Moment hierarchy for a compass-type model on the diamond-decorated square lattice, K = (−1, −1)

Spins 1/2 with Pauli matrices σ = (X, Y, Z) sit on the infinite square lattice with every bond replaced by a bonded pair of sites, each joined to both its ends. Its 2D cell has five sites (A, B1 to B4), and B3(0,1) is B3 shifted by (0,1) cells. Each cell's ten bonds form two symmetry classes:
class 1, K₁ = −1: x-bonds A–B3, A–B3(0,1), A–B4, A–B4(0,1); y-bonds A–B1, A–B1(1,0), A–B2, A–B2(1,0) (making a connected net)
class 2, K₂ = −1: x-bond B1–B2; y-bond B3–B4 (making dimers)
H = Σ K σᵞᵢσᵞⱼ counts each bond once. Here γ is the bond's own axis. Bound the ground-state energy per site, e.

Bounds and proved ranges are rounded outwards (lower ends down, upper ends up). Gaps and percentages come from the printed numbers.

Let k₁, k₂ be the means of ⟨σᵞσᵞ⟩ over each class. Then e = −1.6 k₁ − 0.4 k₂. A symmetry that permutes the bonds' axes permutes X, Y and Z with them, by a rotation that includes time reversal if the permutation is odd. Squares give a first bound. Products are symmetrized, so that anticommuting strings cancel, and a string outside H is bounded by ±1.
Call A site 0 and B3, B4, B3(0,1), B4(0,1), B1, B2, B1(1,0), B2(1,0) sites 1 to 8, with T₁ = X₀X₁+X₀X₂+X₀X₃+X₀X₄+Y₀Y₅+Y₀Y₆+Y₀Y₇+Y₀Y₈. For V = −5.7 + T₁,
  0 ≤ V² = 32.49 − 11.4 T₁ + T₁².
On average T₁ = 8k₁ and T₁² ≤ 32, so −91.2 k₁ ≥ −64.49.
Call B1 site 0 and A, A(−1,0), B2 sites 1 to 3, with T₁ = Y₀Y₁+Y₀Y₂ and T₂ = X₀X₃. For V = −1.4 + 0.5 T₁ + T₂,
  0 ≤ V² = 1.96 − 1.4 T₁ − 2.8 T₂ + 0.25 T₁² + T₁T₂ + T₂².
On average T₁ = 2k₁, T₂ = k₂, T₁² ≤ 4, T₁T₂ = 0 and T₂² = 1, so −2.8 k₁ − 2.8 k₂ ≥ −3.96.
Multiplying by 1/76 and 1/7 and adding gives e ≥ −1.4143.

Any state bounds e from above. These repeat a unit along the given cell vectors, perhaps with commuting or disjoint gates on top, so that interval arithmetic can evaluate them on the infinite lattice.
optimized unit | repeated by | e ≤
five unentangled spins | (1,0) (0,1) | −1.1313
five spins with 10 commuting gates exp(−iθSᶻSᶻ), one a bond, in local axes | (1,0) (0,1) | −1.2 + 10⁻⁶
one 15-site cluster | (1,0) (0,3) | −1.2142
one 15-site cluster joined by three 4-site gates | (1,0) (0,3) | −1.2228

The matrix ⟨P†Q⟩ over any list of operators is positive semidefinite in every state. A ground state averaged over symmetries keeps its energy, so entries can be equated under translations and 16 point operations, and many vanish or coincide by spin symmetries and time reversal. Optimizing over the remaining entries, or moments, is a semidefinite program, whose dual certificate is verified in interval arithmetic. Lists are centred on A and B1, with 1 included, and reach is the sum of an operator's sites' distances from the centre, in bonds. For example, with A, B3, B1, B4 as sites 0 to 3, the matrix's real part includes
P \ Q | X₀ | X₁ | X₃ | iZ₀Y₂
X₀ | 1 | k₁ | k₁ | k₁
X₁ | k₁ | 1 | ⟨X₁X₃⟩ | 0
X₃ | k₁ | ⟨X₁X₃⟩ | 1 | 0
iZ₀Y₂ | k₁ | 0 | 0 | 1

rung | operators added (how many at each centre) | moments | e ≥ | relative gap to −1.2228 | uncertified k₁, k₂ | seconds
1 | X, Y, Z to reach 1 (27+12); H's own bond strings to reach 1 (8+3) | 7 | −1.4143 | 16% | 0.71, 0.71 | <0.1
2 | X, Y, Z to reach 8 (507+570); H's own bond strings to reach 11 (180+167) | 316 | −1.4143 | 16% | 0.71, 0.71 | 1
3 | other Pauli strings on bonds to reach 9 (960+920) | 565 | −1.2686 | 3.7% | 0.65, 0.56 | 2
4 | products of spins two steps apart to reach 4 (684+495) | 917 | −1.2639 | 3.4% | 0.65, 0.57 | 3
5 | three-spin products to reach 4 (1080+756) | 1175 | −1.2496 | 2.2% | 0.65, 0.53 | 5
6 | H's own bond strings to reach 12 (180+191); other Pauli strings on bonds to reach 15 (2560+2424); products of spins two steps apart to reach 10 (3420+3321); three-spin products to reach 7 (2376+2052) | 2581 | −1.2475 | 2.0% | 0.65, 0.52 | 34
Three-spin products live on connected triples.

Starting from rung 5's −1.2496, each group of operators is either dropped or extended by one shell, and the extensions' gains were used to choose rung 6:
operators | e ≥ if dropped | next reach (how many) | moments | e ≥ if extended
X, Y, Z | −1.2537 | not run | – | –
H's own bond strings | −1.2506 | 12 (180+191) | 1233 | −1.2495
other Pauli strings on bonds | −1.2544 | 10 (1120+920) | 1274 | −1.2490
products of spins two steps apart | −1.2530 | 6 (1368+1161) | 1321 | −1.2493
three-spin products | −1.2639 | 5 (1080+1566) | 1437 | −1.2492
Dropping three-spin products costs most, 0.0143 or 53% of that rung's gap. Of the extensions that were run, that of other Pauli strings on bonds gains most, 0.0006 or 2.2% of that rung's gap. Adding other Pauli strings on bonds gained 0.1457 at first, but only 0.0048 of that is lost by dropping them now.

Rung 6 raises the −1.4143 worked out above to −1.2475, with a separate certificate that isn't printed. So −1.2475 ≤ e ≤ −1.2228, which is 0.0915 to 0.1162 below the unentangled state's −1.1313. Diagonalizing 10 sites with periods (1,1) (1,−1) gives an uncertified −1.2672, which the lower bound rules out for the infinite lattice. Minimizing and maximizing a mean under rung 5 and e ≤ −1.2228 bounds it too.
symmetry-averaged mean | rung 6, uncertified | best trial state | proved range
k₁ | 0.649 | 0.657 | 0.592 to 0.690
k₂ | 0.523 | 0.430 | 0.298 to 0.687

At other values of K₂, rung 5 and a state with commuting gates, its repeating unit and angles chosen afresh for each row, give these bounds, beside the rung's uncertified means:
K₂ | e ≥ | e ≤ | relative gap | k₁ | k₂
−1.75 | −1.4306 | −1.3555 | 5.5% | 0.61 | 0.66
−1.5 | −1.3664 | −1.2806 | 6.7% | 0.62 | 0.63
−1.25 | −1.3056 | −1.2369 | 5.6% | 0.63 | 0.59
−0.75 | −1.2010 | −1.1704 | 2.6% | 0.67 | 0.44
−0.5 | −1.1632 | −1.1489 | 1.2% | 0.69 | 0.31
0 | −1.1314 | −1.1313 | 0.0088% | 0.71 | 0.00